Ising model on the bcc lattice, with J₁, J₂, J₃, J₄ and J₅

The infinite bcc lattice consists of the integer points (x, y, z) with all three coordinates even or all odd, with metric R² = x² + y² + z². Each site has a spin σ = ±1, and H = Σ J σᵢσⱼ, counting each pair once, with couplings labelled by symmetry class.

class | R² | example | pairs per site
1 | 3 | (0,0,0) to (1,1,1) | 4
2 | 4 | (0,0,0) to (2,0,0) | 3
3 | 8 | (0,0,0) to (2,2,0) | 6
4 | 11 | (0,0,0) to (3,1,1) | 12
5 | 12 | (0,0,0) to (2,2,2) | 4

Bound the ground-state energy per site, E₀, for (J₁, J₂, J₃, J₄, J₅) = (5, 1, −1, −1, 2), (−4, −2, 1, 1, −1), (8, 2, 1, −1, 2) and (3, 1, 2, −1, 1).

With spatial averages C = ⟨σᵢσⱼ⟩, the energy per site is E = 4J₁C₁ + 3J₂C₂ + 6J₃C₃ + 12J₄C₄ + 4J₅C₅. An inequality that holds in every state of a small cluster can be averaged over all the cluster's symmetry images. That makes it a linear constraint on these moments in any configuration, periodic or not. Below, a, b, c, … are the values on a cluster's sites, in order, and brackets give the classes of their pairs. Each step adds a constraint that the last optimum violates, and minimizes E again. The steps were picked from a wider search, with the final certificate known.

For (5, 1, −1, −1, 2), E = 20C₁ + 3C₂ − 6C₃ − 12C₄ + 8C₅. Term by term, E ≥ −49 at the moments (C₁, C₂, C₃, C₄, C₅) = (−1, −1, 1, 1, −1).
On the straight row a (0,0,0), b (1,1,1), c (2,2,2) [ab, bc in class 1; ac in 5], ⟨(a+b+c)²⟩ = 3 + 4C₁ + 2C₅ ≥ 1, as the sum is odd, so L₁ = 1 + 2C₁ + C₅ ≥ 0. It was −2 at the last optimum; now linear programming gives E ≥ −33 at (−1, −1, 1, 1, 1).
On the right triangle a (−2,0,0), b (0,2,0), c (1,1,1) [bc in 1; ab in 3; ac in 4], (b+c−a)² ≥ 1 gives L₂ = 1 + C₁ − C₃ − C₄ ≥ 0. It was −2; now E ≥ −23 at (0, −1, 0, 1, −1).
On (1,3,−1), (0,0,0), (3,1,1) [ab, bc in 4; ac in 5], (a−b+c)² ≥ 1 gives L₃ = 1 − 2C₄ + C₅ ≥ 0. It was −2; now E ≥ −21 at (−1, −1, −1, 1, 1).
On (0,0,0), (2,0,0), (1,1,1) [ac, bc in 1; ab in 2], (a+b+c)² ≥ 1 gives L₄ = 1 + 2C₁ + C₂ ≥ 0. It was −2; now E ≥ −17 at (0, −1, 1, 0, −1).
The certificate is E + 17 = 5L₁ + 6L₂ + 3L₃ + 2L₄ + (1 + C₂), in which no term is negative. From above, a search of periodic cells suggests σ = −1 only where x + y + z ≡ 0, 1 mod 4 (4-site cell, B32 order). Per cell 8 of 16, 12 of 12, 0 of 24, 24 of 48 and 16 of 16 pairs are antiparallel, which matches the optimum, so E₀ = −17.
Relative to the ordering energy (a uniformly random configuration’s energy minus this one’s), 17, the gap went 188%, 94%, 35%, 24%, 0, and dropping one constraint reopens it to 47% (L₁), 59% (L₂), 35% (L₃) or 24% (L₄). The simpler choice of σ = −1 only where z ≡ 0 mod 3 (3-site cell, C11b order) has moments (−1/3, 5/9, 1/9, 1/9, −1/3), so the certificate's nonzero terms are L₂ = 4/9, L₃ = 4/9, L₄ = 8/9 and 1 + C₂ = 14/9, and it lies 6·(4/9) + 3·(4/9) + 2·(8/9) + 14/9 = 22/3 above the lower bound.

For (−4, −2, 1, 1, −1), E = −16C₁ − 6C₂ + 6C₃ + 12C₄ − 4C₅. With L₁ to L₄, E ≥ −44 at (1, 1, −1, −1, 1).
On (0,0,0), (2,2,0), (1,1,1) [ac, bc in 1; ab in 3], (a+b−c)² ≥ 1 gives L₅ = 1 − 2C₁ + C₃ ≥ 0. It was −2; now E ≥ −32 at (1, 1, 1, −1, 1).
On (−2,0,0), (0,0,0), (1,1,1) [bc in 1; ab in 2; ac in 4], (a−b+c)² ≥ 1 gives L₆ = 1 − C₁ − C₂ + C₄ ≥ 0. It was −2; now E ≥ −22 at (0, 0, −1, −1, 1).
On (−2,0,0), (1,1,1), (0,2,2) [bc in 1; ab in 4; ac in 5], (a+b−c)² ≥ 1 gives L₇ = 1 − C₁ + C₄ − C₅ ≥ 0. It was −1; now E ≥ −18 at (0, 0, −1, −1, 0).
On (0,0,0), (3,1,1), (1,3,1) [bc in 3; ab, ac in 4], (a+b+c)² ≥ 1 gives L₈ = 1 + C₃ + 2C₄ ≥ 0. It was −2; now E ≥ −16 at (0, 1, −1, 0, 1).
On (2,0,0), (0,2,0), (0,0,2) [all pairs in class 3], (a+b+c)² ≥ 1 gives L₉ = 1 + 3C₃ ≥ 0. It was −2; now E ≥ −44/3 at (1/3, 1/3, −1/3, −1/3, 1/3).
On a (−1,−1,−1), b (0,0,0), c (2,0,0), d (0,2,0), e (1,1,1) [ab, be, ce, de in 1; bc, bd in 2; cd in 3; ac, ad in 4; ae in 5], ⟨(a−b+c+d−e)²⟩ = 5 − 4C₁ − 4C₂ + 2C₃ + 4C₄ − 2C₅ ≥ 1, so L₁₀ = 2 − 2C₁ − 2C₂ + C₃ + 2C₄ − C₅ ≥ 0. It was −2/3; now E ≥ −14 at (1/2, 0, 0, −1/2, 0).
On a (0,0,0), b (2,2,0), c (1,−1,1), d (−1,1,1), e (0,0,2) [ac, ad, ce, de in 1; ae in 2; ab, cd in 3; bc, bd in 4; be in 5], ⟨(b+c+d−a−e)²⟩ = 5 − 8C₁ + 2C₂ + 4C₄ − 2C₅ ≥ 1, so L₁₁ = 2 − 4C₁ + C₂ + 2C₄ − C₅ ≥ 0. It was −1; now E ≥ −64/5 at (2/5, 1/5, −1/5, −2/5, −1/5).
On a (0,0,0), b (1,1,1), c (3,1,1), d (1,3,1), e (0,0,2) [ab, be in 1; ae, bc, bd in 2; cd in 3; ac, ad, ce, de in 4], ⟨(a−b+c+d+e)²⟩ = 5 − 4C₁ − 2C₂ + 2C₃ + 8C₄ ≥ 1, so L₁₂ = 2 − 2C₁ − C₂ + C₃ + 4C₄ ≥ 0. It was −4/5; now E ≥ −12 at (1/2, 1/3, 0, −1/6, 0).
The certificate is E + 12 = 2L₅ + 3L₁₀ + L₁₁ + L₁₂. Take σ = −1 only where x − z ≡ 0, 2 mod 8 (4-site cell). Per cell 4 of 16, 4 of 12, 12 of 24, 28 of 48 and 8 of 16 pairs are antiparallel, which matches the optimum, so E₀ = −12.
Relative to the ordering energy, 12, the gap went 267%, 167%, 83%, 50%, 33%, 22%, 17%, 6.7%, 0, and dropping one constraint reopens it to 11% (L₅), 19% (L₁₀), 6.7% (L₁₁) or 6.7% (L₁₂). For general couplings the multipliers are 3J₃ + 2J₅ − J₁ − 3J₄ on L₅, 4J₅ − 2J₁ − 2J₂ − 6J₃ − 2J₄ on L₆, (J₁ − J₂ + 3J₃ − J₄ − 6J₅)/2 on L₁₀, (J₂ + J₄ − J₁ − 3J₃ − 2J₅)/2 on L₁₁ and (J₁ + J₂ + 3J₃ + 7J₄ + 2J₅)/2 on L₁₂. Varying J₂ alone, the proof holds for −4 ≤ J₂ ≤ −2. Below −4 the structure is beaten by σ = +1 everywhere, with moments (1, 1, 1, 1, 1).

For (8, 2, 1, −1, 2), E = 32C₁ + 6C₂ + 6C₃ − 12C₄ + 8C₅. With L₁ to L₁₂, E ≥ −80/3 at (−2/3, 1/3, −1/3, 2/3, 1/3).
On the sites of L₈, (b+c−a)² ≥ 1 gives L₁₃ = 1 + C₃ − 2C₄ ≥ 0. It was −2/3; now E ≥ −24 at (−1, 1, −1/3, 1/3, 1).
On the sites of L₆, (b+c−a)² ≥ 1 gives L₁₄ = 1 + C₁ − C₂ − C₄ ≥ 0. It was −4/3; now E ≥ −200/9 at (−5/9, 1/9, −1/3, 1/3, 1/9).
On the sites of L₅, (a+b+c)² ≥ 1 gives L₁₅ = 1 + 2C₁ + C₃ ≥ 0. It was −4/9; now E ≥ −22 at (−1/2, 0, 0, 1/2, 0).
On a (2,0,0), b (0,2,0), c (−1,−1,1), d (1,1,1), e (2,0,2), f (0,2,2) [ad, bd, de, df in 1; ae, bf in 2; ab, cd, ef in 3; ac, bc, ce, cf in 4; af, be in 5], ⟨(a+b−c+2d+e+f)²⟩ = 9 + 16C₁ + 4C₂ − 8C₄ + 4C₅ ≥ 1, so L₁₆ = 2 + 4C₁ + C₂ − 2C₄ + C₅ ≥ 0. It was −1; now E ≥ −52/3 at (−1/3, −1/3, −1/3, 0, −1/3).
On the centred tetrahedron a (0,0,0), b (2,2,0), c (1,1,1), d (2,0,2), e (0,2,2) [ac, bc, cd, ce in 1; ab, ad, ae, bd, be, de in 3], ⟨(a+b+c+d+e)²⟩ = 5 + 8C₁ + 12C₃ ≥ 1, so L₁₇ = 1 + 2C₁ + 3C₃ ≥ 0. It was −2/3; now E ≥ −16 at (−1/2, 0, 0, 0, 0).
The certificate is E + 16 = 2L₁ + 6L₁₆ + 2L₁₇. Take σ = −1 only where 3x − z ≡ 0, 2 mod 8 (4-site cell). Per cell 12 of 16, 4 of 12, 12 of 24, 20 of 48 and 8 of 16 pairs are antiparallel, and the moments are (−1/2, 1/3, 0, 1/6, 0), so E₀ = −16.
Relative to the ordering energy, 16, the gap went 67%, 50%, 39%, 38%, 8.3%, 0, and dropping one constraint reopens it to 13% (L₁), 38% (L₁₆) or 8.3% (L₁₇). The simpler choice of σ = −1 only where z ≡ 0 mod 3 (3-site cell, C11b order) has moments (−1/3, 5/9, 1/9, 1/9, −1/3), so the certificate's nonzero terms are L₁₆ = 2/3 and L₁₇ = 2/3, and it lies 6·(2/3) + 2·(2/3) = 16/3 above the lower bound.

For (3, 1, 2, −1, 1), E = 12C₁ + 3C₂ + 12C₃ − 12C₄ + 4C₅. With L₁ to L₁₇, E ≥ −37/3 at (0, −1, −1/3, 1/3, −1/3).
On a (0,0,0), b (2,0,0), c (0,2,0), d (2,2,0), e (1,1,1), f (0,0,2), g (2,0,2), k (0,2,2), l (2,2,2) [ae, be, ce, de, ef, eg, ek, el in 1; ab, ac, af, bd, bg, cd, ck, dl, fg, fk, gl, kl in 2; ad, ag, ak, bc, bf, bl, cf, cl, dg, dk, fl, gk in 3; al, bk, cg, df in 5], ⟨(a+b+c+d+3e+f+g+k+l)²⟩ = 17 + 48C₁ + 24C₂ + 24C₃ + 8C₅ ≥ 1, so L₁₈ = 2 + 6C₁ + 3C₂ + 3C₃ + C₅ ≥ 0. It was −7/3; now E ≥ −137/13 at (−7/26, 1/13, −2/13, 11/26, −2/13).
On a (1,−1,−1), b (−1,1,−1), c (0,0,0), d (2,0,0), e (0,2,0), f (2,2,0), g (−1,−1,1), k (1,1,1), l (0,0,2), m (2,0,2), o (0,2,2), p (2,2,2), add these lines, whose means follow the arrows:
  3(ac + bc + cg) + ck + dk + ek + fk + kl + km + ko + kp − (ad + be + gl) → 14C₁
  df + dm + ef + eo + lm + lo − (cd + ce + cl) → 3C₂
  2(ab + ag + bg) + de + dl + el + fm + fo + mo − (cf + cm + co) → 9C₃
  −(ae + af + al + am + bd + bf + bl + bo + dg + eg + gm + go) → −12C₄
  2cp + do + em + fl → 5C₅
  ap + bp + gp − (ao + bm + fg) → 0, in a further class 7, with R² = 19
Over 2¹² states the least sum is −9, so L₁₉ = 9 + 14C₁ + 3C₂ + 9C₃ − 12C₄ + 5C₅ ≥ 0. It was −23/13; now E ≥ −39/4 at (0, −1/4, −1/3, 1/3, −1/4).
On a (−1,1,−1), b (1,1,−1), c (3,1,−1), d (0,0,0), e (2,0,0), f (0,2,0), g (2,2,0), k (1,−1,1), l (−1,1,1), m (1,1,1), o (3,1,1), p (1,3,1), r (0,0,2), s (2,0,2), t (0,2,2), u (2,2,2), add:
  5(mr + ms + mt + mu) + 3(dm + em + fm + gm) + ad + af + ce + cg − (bd + be + bf + bg + dk + ek + fp + gp + lr + lt + os + ou) − 2(kr + ks + pt + pu) → 16C₁
  3(rt + su) + 2(df + eg + rs + tu) + ab + al + bc + co + dr + es + ft + gu − 2(lm + mo) − 4(bm + km + mp) → 6C₂
  2(bk + bp + ds + er + fu + gt + ru + st) + bl + bo + dt + eu + fr + gs + kl + ko + lp + op − 2(am + cm) → 22C₃
  −(do + dp + el + ep + fk + fo + gk + gl + ls + lu + or + ot) − 2(ae + ag + ar + at + br + bs + bt + bu + cd + cf + cs + cu + kt + ku + pr + ps) → −44C₄
  2(du + et + fs + gr) + ak + ap + ck + cp → 12C₅
  2kp − 2ac → 0, in a further class 6, with R² = 16
Over 2¹⁶ states the least sum is −20, so L₂₀ = 10 + 8C₁ + 3C₂ + 11C₃ − 22C₄ + 6C₅ ≥ 0. It was −13/4; now E ≥ −361/42 at (−5/12, 17/126, −1/18, 23/63, 11/42).
On a cluster of 18 sites, optimized weights (not listed), checked on all 2¹⁸ states, give L₂₁ = 31 + 42C₁ + 5C₂ + 30C₃ − 50C₄ + 14C₅ ≥ 0. It was −131/63; now E ≥ −1655/194 at (−59/194, 91/582, −38/291, 269/1164, −49/194).
The certificate is E + 1655/194 = (133/97)L₁₇ + (75/194)L₁₈ + (37/194)L₁₉ + (36/97)L₂₀ + (3/97)L₂₁. Take σ = −1 only where 2x − y + 5z ≡ 0, 2, 6, 12 mod 16 (8-site cell). Per cell 20 of 32, 12 of 24, 28 of 48, 36 of 96 and 16 of 32 pairs are antiparallel, and the moments are (−1/4, 0, −1/6, 1/4, 0), so −1655/194 ≤ E₀ ≤ −8. The gap, (37/194)·1 + (36/97)·(2/3) + (3/97)·3 = 103/194, comes from L₁₉ = 1, L₂₀ = 2/3 and L₂₁ = 3. The search did not close it.
Relative to the ordering energy, 8, the gap went 54%, 32%, 22%, 7.4%, 6.6%, and dropping one constraint widens it to 15% (L₁₇), 16% (L₁₈), 7.0% (L₁₉), 22% (L₂₀) or 7.4% (L₂₁). The simpler choice of σ = −1 only where 2x − y + 2z ≡ 0, 2, 4 mod 7 (7-site cell) has moments (−2/7, 1/21, −1/21, 2/7, 0), so the certificate's nonzero terms are L₁₇ = 2/7, L₁₈ = 2/7, L₁₉ = 9/7, L₂₀ = 22/21 and L₂₁ = 74/21, and it lies (133/97)·(2/7) + (75/194)·(2/7) + (37/194)·(9/7) + (36/97)·(22/21) + (3/97)·(74/21) = 1691/1358 above the lower bound.

The searches whose results were kept took 2 s.